Moment hierarchy for a compass–Heisenberg-type model on a partly bond-decorated square-octagon lattice, K = (1, 1), J = 0.5

Spins 1/2 with Pauli matrices σ = (X, Y, Z) sit on the infinite square-octagon lattice with an extra site on each bond of one kind. Its 2D cell has eight sites (A1 to A4, B1 to B4), and A3(−1,0) is A3 shifted by (−1,0) cells. Each cell's ten bonds form two symmetry classes:
class 1, K₁ = 1: x-bonds A1–B1, A1–B2, A4–B3, A4–B4; y-bonds A2–B1, A2–B3, A3–B2, A3–B4 (making octagons)
class 2, K₂ = 1: x-bond A2–A3(−1,0); y-bond A1–A4(0,−1) (original bonds, making dimers)
H = Σ K σᵞᵢσᵞⱼ + J Σ σᵢ·σⱼ counts each bond once, with J = 0.5. Here γ is the bond's own axis. Bound the ground-state energy per site, e.

Bounds and proved ranges are rounded outwards (lower ends down, upper ends up). Gaps and percentages come from the printed numbers.

Let k₁, k₂ be the means of ⟨σᵞσᵞ⟩ over each class and c₁, c₂ those of ⟨σ·σ⟩ over each class. Then e = k₁ + 0.25 k₂ + 0.5 c₁ + 0.125 c₂. A symmetry that permutes the bonds' axes permutes X, Y and Z with them, by a rotation that includes time reversal if the permutation is odd. One bond is diagonal in Bell states, with levels −2.5, −0.5, 1.5, 1.5. Term by term, e ≥ −(5/4) × 2.5 = −3.1250.

Any state bounds e from above. These repeat a unit along the given cell vectors, perhaps with commuting or disjoint gates on top, so that interval arithmetic can evaluate them on the infinite lattice.
optimized unit | repeated by | e ≤
16 unentangled spins | (1,1) (1,−1) | −1.2828
16 spins with 20 commuting gates exp(−iθSᶻSᶻ), one a bond, in local axes | (1,1) (1,−1) | −1.6258
one 16-site cluster | (1,1) (1,−1) | −1.6142
one 16-site cluster joined by three 4-site gates | (1,1) (1,−1) | −1.6753

The matrix ⟨P†Q⟩ over any list of operators is positive semidefinite in every state. A ground state averaged over symmetries keeps its energy, so entries can be equated under translations and 8 point operations, and many vanish or coincide by spin symmetries and time reversal. Optimizing over the remaining entries, or moments, is a semidefinite program, whose dual certificate is verified in interval arithmetic. Lists are centred on A1 and B1, with 1 included, and reach is the sum of an operator's sites' distances from the centre, in bonds. For example, with A1, B1, A4(0,−1), B2 as sites 0 to 3, the matrix's real part includes
P \ Q | X₀ | X₁ | X₂ | iZ₀Y₂ | iZ₀Y₃
X₀ | 1 | k₁ | ⟨X₀X₂⟩ | k₂ | ⟨Y₀Y₃⟩
X₁ | k₁ | 1 | ⟨X₁X₂⟩ | 0 | 0
X₂ | ⟨X₀X₂⟩ | ⟨X₁X₂⟩ | 1 | −⟨Z₀Z₂⟩ | 0
iZ₀Y₂ | k₂ | 0 | −⟨Z₀Z₂⟩ | 1 | ⟨Y₂Y₃⟩
iZ₀Y₃ | ⟨Y₀Y₃⟩ | 0 | 0 | ⟨Y₂Y₃⟩ | 1

rung | operators added (how many at each centre) | moments | e ≥ | relative gap to −1.6753 | uncertified k₁, k₂, c₁, c₂ | seconds
1 | X, Y, Z to reach 1 (12+9); H's own bond strings to reach 1 (9+6) | 14 | −1.9282 | 15% | −0.71, −0.52, −1.85, −1.33 | <0.1
2 | X, Y, Z to reach 4 (69+60); H's own bond strings to reach 5 (39+36) | 365 | −1.9282 | 15% | −0.71, −0.52, −1.85, −1.33 | 0.2
3 | other Pauli strings on bonds to reach 3 (42+36) | 466 | −1.8018 | 7.6% | −0.67, −0.48, −1.70, −1.28 | 0.2
4 | products of spins two steps apart to reach 2 (63+45) | 907 | −1.7815 | 6.3% | −0.67, −0.47, −1.68, −1.27 | 0.7
5 | three-spin products to reach 2 (81+27) | 1332 | −1.7671 | 5.5% | −0.66, −0.46, −1.67, −1.26 | 2
6 | H's own bond strings to reach 9 (102+96); other Pauli strings on bonds to reach 7 (138+120); three-spin products to reach 5 (216+189) | 4400 | −1.7365 | 3.7% | −0.65, −0.45, −1.64, −1.24 | 28
Three-spin products live on connected triples.

Starting from rung 5's −1.7671, each group of operators is either dropped or extended by one shell, and the extensions' gains were used to choose rung 6:
operators | e ≥ if dropped | next reach (how many) | moments | e ≥ if extended
X, Y, Z | −1.7831 | 5 (99+96) | 1855 | −1.7644
H's own bond strings | −1.7728 | 7 (69+60) | 1755 | −1.7602
other Pauli strings on bonds | −1.7794 | 5 (78+72) | 1730 | −1.7565
products of spins two steps apart | −1.7793 | 4 (126+117) | 2316 | −1.7642
three-spin products | −1.7815 | 3 (189+135) | 1683 | −1.7542
Dropping X, Y, Z costs most, 0.016 or 17% of that rung's gap. Of the extensions that were run, that of three-spin products gains most, 0.0129 or 14% of that rung's gap.

Rung 6 raises the −3.1250 found by hand to −1.7365, with a separate certificate that isn't printed. So −1.7365 ≤ e ≤ −1.6753, which is 0.3925 to 0.4537 below the unentangled state's −1.2828. Diagonalizing 16 sites with periods (1,1) (1,−1) gives an uncertified −1.7153. Minimizing and maximizing a mean under rung 5 and e ≤ −1.6753 bounds it too.
symmetry-averaged mean | rung 6, uncertified | best trial state | proved range
k₁ | −0.649 | −0.637 | −0.707 to −0.521
k₂ | −0.452 | −0.428 | −0.716 to −0.107
c₁ | −1.639 | −1.567 | not run
c₂ | −1.238 | −1.179 | −2.000 to −0.233

At other values of J, rung 5 and a state with commuting gates, its repeating unit and angles chosen afresh for each row, give these bounds, beside the rung's uncertified means:
J | e ≥ | e ≤ | relative gap | k₁ | k₂ | c₁ | c₂
−0.1 | −0.8310 | −0.7265 | 14% | −0.68 | −0.50 | 0.15 | 0.39
0.1 | −0.9925 | −0.8663 | 15% | −0.68 | −0.50 | −1.49 | −1.40
0.3 | −1.3734 | −1.2710 | 8.1% | −0.67 | −0.48 | −1.62 | −1.31
0.7 | −2.1665 | −1.9855 | 9.1% | −0.65 | −0.45 | −1.70 | −1.24
0.9 | −2.5689 | −2.3471 | 9.4% | −0.64 | −0.45 | −1.71 | −1.22
1.3 | −3.3787 | −3.0729 | 10% | −0.63 | −0.44 | −1.73 | −1.21